Combining N-representability conditions on a budget: 6 electrons in 6 orbitals of cyclopropanone with its C2–C4 bond stretched to 1.90 Å

Cyclopropanone (C₃H₄O, SMILES O=C1CC1, with its heavy atoms numbered from the left), with its C2–C4 bond stretched from 1.46 to 1.90 Å. Bond lengths in Å: C4–H7, C4–H8 1.07. We keep 6 electrons in 6 localized RHF/6-31G* orbitals, and freeze the other 24. Filled in the mean field: 1 = σ(C4–H7), 2 = σ(C4–H8), 3 = sp(C2) − p(C4). Empty: 4 = σ*(C2–C4), 5 = σ*(C4–H7), 6 = σ*(C4–H8).

H = Σ h_pq E_pq + ½ Σ (pq|rs)(E_pq E_rs − δ_qr E_ps), where E_pq = a_p†a_q + b_p†b_q, and a and b annihilate up and down electrons. Our bounds are for this finite model, defined by these rounded integrals, with h_pq = h_qp, (pq|rs) = (qp|rs) = (rs|pq) and all others zero. Repulsion integrals under 12 were replaced by their mean field. All energies are in millihartree.
h11 = −2925, h22 = −2925, h33 = −2402, h44 = −1806, h55 = −2011, h66 = −2011, h12 = −138, h13 = −50, h14 = 30, h15 = −313, h16 = −61, h23 = −50, h24 = 30, h25 = −61, h26 = −313, h34 = 415, h45 = −28, h46 = −28, h56 = −36
(11|11) = 701, (11|22) = 394, (11|33) = 397, (11|44) = 341, (11|55) = 647, (11|66) = 408, (22|22) = 701, (22|33) = 397, (22|44) = 341, (22|55) = 408, (22|66) = 647, (33|33) = 479, (33|44) = 452, (33|55) = 391, (33|66) = 391, (44|44) = 504, (44|55) = 339, (44|66) = 339, (55|55) = 649, (55|66) = 418, (66|66) = 649
(12|12) = 13, (13|13) = 26, (14|14) = 17, (15|15) = 154, (16|16) = 20, (23|23) = 26, (24|24) = 17, (25|25) = 20, (26|26) = 154, (34|34) = 127, (35|35) = 16, (36|36) = 16, (45|45) = 14, (46|46) = 14, (56|56) = 21
(11|12) = 14, (11|25) = 31, (11|26) = 94, (11|34) = −108, (11|46) = 15, (22|12) = 14, (22|15) = 94, (22|16) = 31, (22|34) = −108, (22|45) = 15, (33|13) = 16, (33|14) = −15, (33|15) = 77, (33|23) = 16, (33|24) = −15, (33|26) = 77, (33|34) = −23, (33|56) = −15, (44|14) = −16, (44|15) = 67, (44|24) = −16, (44|26) = 67, (44|34) = 50, (44|56) = −15, (55|25) = 23, (55|26) = 99, (55|34) = −107, (55|46) = 12, (66|15) = 99, (66|16) = 23, (66|34) = −107, (66|45) = 12
(12|16) = 13, (12|25) = 13, (12|56) = 12, (13|14) = −20, (13|35) = 17, (13|45) = −15, (14|35) = −14, (14|45) = 13, (15|26) = 38, (15|34) = −37, (16|56) = 17, (23|24) = −20, (23|36) = 17, (23|46) = −15, (24|36) = −14, (24|46) = 13, (25|56) = 17, (26|34) = −37, (35|45) = −14, (36|46) = −14

What is the best lower bound on the energy E of the lowest singlet that we can find, if the conditions that we add to P, Q and G may cost 1500 in all? The variational 2-RDM (two-electron reduced density matrix) lower bound, or bootstrap, is a semidefinite program. Its unknowns are the one- and two-body moments (expectation values), and it minimizes ⟨H⟩ under conditions that the true state meets. The moments that it finds, the minimizer, need not be those of any state. They can be taken real, and averaged over spin rotations. We start with the sum rules ⟨N⟩ = 6, ⟨E_pq N⟩ = 6⟨E_pq⟩ and ⟨S²⟩ = 0, and with ⟨O†O⟩ ≥ 0 for every O that removes two electrons (the P condition), adds two (Q) or moves one (G).

For orbital 1, say, α1 = a1†a1, β1 = b1†b1, α1′ = 1 − α1, n1 = E11, m1 = 2 − n1, S1 is its spin, and z1, s1 and d1 project on zero, single and double occupation. A configuration lists the number of electrons in each orbital. The upper bound comes from a truncated configuration-interaction (CI) trial state, here multireference CISD (up to two electrons moved from 222000 or 220200), at −10054.056. Its main configurations, with their weights rounded down, are 222000 95.7%, 220200 2.3%, 022020 0.65%, 202002 0.65%, 121110 0.15%, 211101 0.15%. We build several such states with the help of full CI, which is affordable here, and pick one with a small error. Full CI also guides the search, by showing how much is left to gain. Numbers are computed in floating point unless they are called proved. Proved bounds are rounded outwards. Unproved energies and gains can be off by 1 in their last digit, as we round them so that they add up. Working uses the printed numbers, an expectation value given without working uses the unrounded moments, and a 0 may be a small number rounded.

P, Q and G give −10058.024, which leaves a gap of 3.968. We show a few of the moments, rounded, in units of 10⁻⁴. We mostly pick ones that differ a lot from the trial state's, or that a test below depends on.
moment | meaning | trial state | minimizer
d5 | σ*(C4–H7) doubly occupied | 69 | 83
d6 | σ*(C4–H8) doubly occupied | 69 | 83
m1m3 | holes in σ(C4–H7) times holes in orbital 3 | 25 | 76
n5n6 | electrons in σ*(C4–H7) times electrons in σ*(C4–H8) | 9 | 55
S5·S6 | spin correlation of σ*(C4–H7) and σ*(C4–H8) | −1 | 10
E51² | a pair from σ(C4–H7) to σ*(C4–H7) | −1622 | −1741
E32E64 | electrons from σ(C4–H8) to orbital 3 and from σ*(C2–C4) to σ*(C4–H8) | 187 | 251
Against the trial state, the minimizer changes the terms of H that move no electrons by +4.91. Among the others, it saves most on moving a pair from σ(C4–H7) to σ*(C4–H7) (−1.82), then a pair from σ(C4–H8) to σ*(C4–H8) (−1.82), then a pair from orbital 3 to σ*(C2–C4) (−1.37).
With K = n4 + n5 + n6 electrons excited, ⟨K(K − 1)⟩/⟨K⟩ would be 1 for double excitations alone. It is 1.03 in the trial state and 1.37 in the minimizer, whose excitations come in larger bunches.

Erdahl's T1 condition is ⟨O†O + OO†⟩ ≥ 0 for any sum O of products of three annihilators. The three-body terms cancel. T2 is like T1, but for products of a creator followed by two annihilators. The negative eigenvalues of the whole T1 matrix, over spin orbitals, add up to −534 in those units, with most weight on products of the orbitals 345 (8%), 346 (8%), 135 (7%) and 236 (7%). Those of T2 add up to −3101, led by 3†34 (4%), 4†34 (4%), 5†26 (3%) and 6†15 (3%).

To find the numbered tests, we scan thousands of simple inequalities at the minimizer, and pick a few that it breaks, favouring short ones with a large estimated gain.

(1) This tests the amplitude for moving two electrons from σ(C4–H8) and σ*(C2–C4) to orbital 3 and σ*(C4–H8) with the T2 operators u = b6†a2a6, v = b5†a2a5 and w = b4†a3a6, writing (u,v) for ⟨u†v + vu†⟩.
(u,u) = ⟨α2α6β6′ + α2′α6′β6⟩ = ⟨½ n6 − d6 + ⅔ S2·S6⟩ = ½(180) − 83 + ⅔(−10) ≈ 0.3
(v,v) = ⟨α2α5β5′ + α2′α5′β5⟩ = ⟨½ n5 − d5 + ⅔ S2·S5⟩ = ½(180) − 83 + ⅔(−9) = 1
(w,w) = ⟨α3β4′α6 + α3′β4α6′⟩ = ⟨½ n6 + ¼ m3n4 − ¼ m3n6 − ¼ n4n6 + ⅓ S3·S4 + ⅓ S3·S6 + ⅓ S4·S6⟩ = ½(180) + ¼(1087) − ¼(77) − ¼(72) + ⅓(−15) + ⅓(7) + ⅓(−10) = 318.5
(u,v) = ⟨−a5†b6†b5a6⟩ = ⟨⅔ S5·S6⟩ = ⅔(10) ≈ 6.7
(u,w) = ⟨−a3†b6†b4a2⟩ = ⟨−⅓ E32E64 − ⅙ E62E34⟩ = −⅓(251) − ⅙(−165) ≈ −56
(v,w) = 0
For O = 6u − 2v + w, (O,O) = 36(0.3) + 4(1) + 318.5 − 24(6.7) + 12(−56) − 4(0) = −499.5, which is impossible. The trial state gives 106. Mixing in 499.5/605.5 ≈ 82% of the trial state would repair it, so alone it can close at most that much of the gap.

(2) W = S1·S5 − 3 S5·S6 vanishes unless σ*(C4–H7) has an unpaired electron. If only orbital 1 has one too, W ≥ −¾, and if only 6 has, W ≥ −¾. If both have, W is −½ in the quartet and ½ ± ½√13 in the doublets. So, rounding down, W ≥ −(11/8) s5.
⟨(11/8) s5 + S1·S5 − 3 S5·S6⟩ = (11/8)(15) + (−10) − 3(10) ≈ −19.4, which is impossible. The trial state gives 25.3.

(3) This tests the amplitude for moving two electrons from σ(C4–H8) and σ*(C2–C4) to orbital 3 and σ*(C4–H8) with the T2 operators u = b6†a2a6, v = b4†a3a6 and w = b6†a3a4.
(u,u) = ⟨α2α6β6′ + α2′α6′β6⟩ = ⟨½ n6 − d6 + ⅔ S2·S6⟩ = ½(180) − 83 + ⅔(−10) ≈ 0.3
(v,v) = ⟨α3β4′α6 + α3′β4α6′⟩ = ⟨½ n6 + ¼ m3n4 − ¼ m3n6 − ¼ n4n6 + ⅓ S3·S4 + ⅓ S3·S6 + ⅓ S4·S6⟩ = ½(180) + ¼(1087) − ¼(77) − ¼(72) + ⅓(−15) + ⅓(7) + ⅓(−10) = 318.5
(w,w) = ⟨α3α4β6′ + α3′α4′β6⟩ = ⟨½ n4 − ¼ m3n4 + ¼ m3n6 − ¼ n4n6 + ⅓ S3·S4 + ⅓ S3·S6 + ⅓ S4·S6⟩ = ½(558) − ¼(1087) + ¼(77) − ¼(72) + ⅓(−15) + ⅓(7) + ⅓(−10) = 2.5
(u,v) = ⟨−a3†b6†b4a2⟩ = ⟨−⅓ E32E64 − ⅙ E62E34⟩ = −⅓(251) − ⅙(−165) ≈ −56
(u,w) = ⟨a2†a6†a4a3⟩ = ⟨⅙ E23E64 − ⅙ E63E24⟩ = ⅙(8) − ⅙(2) = 1
(v,w) = ⟨−a6†b6†b4a4⟩ = ⟨−½ E64²⟩ = −½(46) = −23
For O = 5u + v + w, (O,O) = 25(0.3) + 318.5 + 2.5 + 10(−56) + 10(1) + 2(−23) = −267.5, which is impossible. The trial state gives 58. So alone it can close at most 267.5/325.5 ≈ 82% of the gap.

(4) The spin of σ*(C4–H8) can't pair fully with σ(C4–H7), σ(C4–H8) and σ*(C2–C4) at once. They have spin j ≤ 3/2, and its product with a spin ½ is at least −(j + 1)/2. So S6·(S1 + S2 + S4) ≥ −(5/4) s6.
⟨(5/4) s6 + S1·S6 + S2·S6 + S4·S6⟩ = (5/4)(15) + (−9) + (−10) + (−10) = −10.25, which is impossible. The trial state gives 10.1.

T2′ extends T2 by letting each of its two squares add its own single annihilators, on any of the same orbitals, to O. Braces limit O to some orbitals. Three sets in braces give the orbitals for each of O's three factors. Doublet or quartet limits O to that spin.
A condition's cost is its number of Lagrange multipliers: one for an equation or inequality, and r(r + 1)/2 for each spin block with r rows, which makes 2034 for P, Q and G. Its least eigenvalue is that of its matrix at the current minimizer, in the moments' units, with a row for each distinct product of operators. Its gain is the rise in the bound when we add it and solve again.
These are the candidates, each tried on its own. Some come from the tests. The others are of types drawn at random, with any orbitals picked from many choices for a large estimated gain, at this minimizer or at the one with another candidate added.
condition | cost | least eigenvalue | gain
(a) (1) alone | 1 | – | 0.228
(b) (3) alone | 1 | – | 0.381
(c) quartet T1 | 210 | −4.0 | 0.036
(d) quartet T2 on {2,3,4,6} | 300 | −17 | 1.164
(e) T2 on {1,5,6} | 423 | −18 | 0.166
(f) T1 on {3,5}{1,2,3}{1,2,5,6} | 480 | −11 | 0.506
(g) T1 on {4,6}{2,3,6}{2,3,4,5} | 480 | −17 | 1.073
(h) T2′ on {1,5}†{3,4}{1,4,5} | 520 | −24 | 0.877

Do the gains add? We try some pairs.
conditions | cost | sum of their gains | gain together
(a) and (h) | 521 | 1.105 | 1.034
(b) and (c) | 211 | 0.417 | 0.439
(b) and (d) | 301 | 1.545 | 1.164
(b) and (f) | 481 | 0.887 | 0.787
(b) and (g) | 481 | 1.454 | 1.079
(c) and (d) | 510 | 1.200 | 1.210
(c) and (e) | 633 | 0.202 | 0.371
(c) and (g) | 690 | 1.109 | 1.130
(d) and (h) | 820 | 2.041 | 1.907
(e) and (g) | 903 | 1.239 | 1.194
(f) and (h) | 1000 | 1.383 | 1.414
(g) and (h) | 1000 | 1.950 | 1.890
Of these pairs, (b) and (d) overlap most, by 0.381. (c) and (e) help each other most, by 0.169.

These are all the combinations that fit the budget and leave no room for another candidate.
conditions | cost | sum of their gains | gain together
(a), (b), (c), (d), (e) and (f) | 1415 | 2.481 | 1.554
(a), (b), (c), (d), (e) and (g) | 1415 | 3.048 | 1.515
(a), (b), (c), (d), (e) and (h) | 1455 | 2.852 | 2.000
(a), (b), (c), (d), (f) and (g) | 1472 | 3.388 | 1.594
(a), (b), (c), (f) and (h) | 1212 | 2.028 | 1.841
(a), (b), (c), (g) and (h) | 1212 | 2.595 | 1.935
(a), (b), (d), (f) and (h) | 1302 | 3.156 | 2.349
(a), (b), (d), (g) and (h) | 1302 | 3.723 | 2.002
(a), (b), (e), (f) and (g) | 1385 | 2.354 | 1.447
(a), (b), (e), (f) and (h) | 1425 | 2.158 | 1.771
(a), (b), (e), (g) and (h) | 1425 | 2.725 | 1.906
(a), (b), (f), (g) and (h) | 1482 | 3.065 | 2.329
We keep (a), (b), (d), (f) and (h). Adding up the separate gains would have chosen (a), (b), (d), (g) and (h), and lost 0.347.

The gap is now 1.619. What is still wrong with the minimizer?
moment | meaning | trial state | minimizer
m1m3 | holes in σ(C4–H7) times holes in orbital 3 | 25 | 78
m3n5 | holes in orbital 3 times electrons in σ*(C4–H7) | 26 | 85
n4n5 | electrons in σ*(C2–C4) times electrons in σ*(C4–H7) | 24 | 74
E51² | a pair from σ(C4–H7) to σ*(C4–H7) | −1622 | −1678
E53E14 | electrons from orbital 3 to σ*(C4–H7) and from σ*(C2–C4) to σ(C4–H7) | −3 | 12
Against the trial state, the minimizer changes the terms of H that move no electrons by +3.28. Among the others, it saves most on moving a pair from σ(C4–H7) to σ*(C4–H7) (−0.85), then a pair from σ(C4–H8) to σ*(C4–H8) (−0.77), then two electrons from σ(C4–H7) and orbital 3 to σ*(C2–C4) and σ*(C4–H7) (−0.68).
⟨K(K − 1)⟩/⟨K⟩ is 1.28, against 1.03 in the trial state.

The negative eigenvalues of T1 add up to −276, led by 134 (9%), 345 (9%), 126 (8%) and 234 (7%). Those of T2 add up to −1302, led by 4†34 (4%), 3†34 (3%), 5†34 (3%) and 1†34 (3%).

(5) This tests the amplitude for moving two electrons from orbital 3 and σ*(C2–C4) to σ(C4–H7) and σ*(C4–H7) with the T2 operators u = b1†a1a3, v = b4†a1a5 and w = b5†a4a5.
(u,u) = ⟨α1β1′α3 + α1′β1α3′⟩ = ⟨½ m1 − z1 + ⅔ S1·S3⟩ = ½(176) − 75 + ⅔(−15) = 3
(v,v) = ⟨α1β4′α5 + α1′β4α5′⟩ = ⟨½ n5 + ¼ m1n4 − ¼ m1n5 − ¼ n4n5 + ⅓ S1·S4 + ⅓ S1·S5 + ⅓ S4·S5⟩ = ½(182) + ¼(71) − ¼(321) − ¼(74) + ⅓(4) + ⅓(−10) + ⅓(−14) ≈ 3.3
(w,w) = ⟨α4α5β5′ + α4′α5′β5⟩ = ⟨½ n5 − d5 + ⅔ S4·S5⟩ = ½(182) − 75 + ⅔(−14) ≈ 6.7
(u,v) = ⟨−a5†b1†b4a3⟩ = ⟨−⅙ E13E54 − ⅓ E53E14⟩ = −⅙(13) − ⅓(12) ≈ −6.2
(u,w) = 0
(v,w) = ⟨−a4†b4†b5a1⟩ = ⟨−½ E41E45⟩ = −½(−6) = 3
For O = 3u + 3v − w, (O,O) = 9(3) + 9(3.3) + 6.7 + 18(−6.2) − 6(0) − 6(3) ≈ −66, which is impossible. The trial state gives 60.

Leaving out each addition in turn would lose 0.000, 0.000, 0.578, 0.442 and 0.846. So (1), for one, could now be dropped. For comparison, P, Q and G would leave 0.903 with all of T1 at a cost of 2695, or 0.417 with all of T2′ at a cost of 30201.

For the conditions that we kept, the Lagrange multipliers write H as a constant plus terms with nonnegative expectation values (a sum-of-squares certificate, too long to print). Rounding them and the trial state, checking in exact arithmetic and rounding the result outwards proves −10055.676 ≤ E ≤ −10054.056.
Evaluating the certificate in the trial state shows where the remaining gap is, rounded so as to add up: 0.174 in P, 0.139 in Q, 0.865 in G, 0.154 in quartet T2 on {2,3,4,6}, 0.188 in T1 on {3,5}{1,2,3}{1,2,5,6} and 0.099 in T2′ on {1,5}†{3,4}{1,4,5}. The other conditions have under 0.001 each. Full CI gives −10054.434, so 0.378 of the gap is the trial state's own error.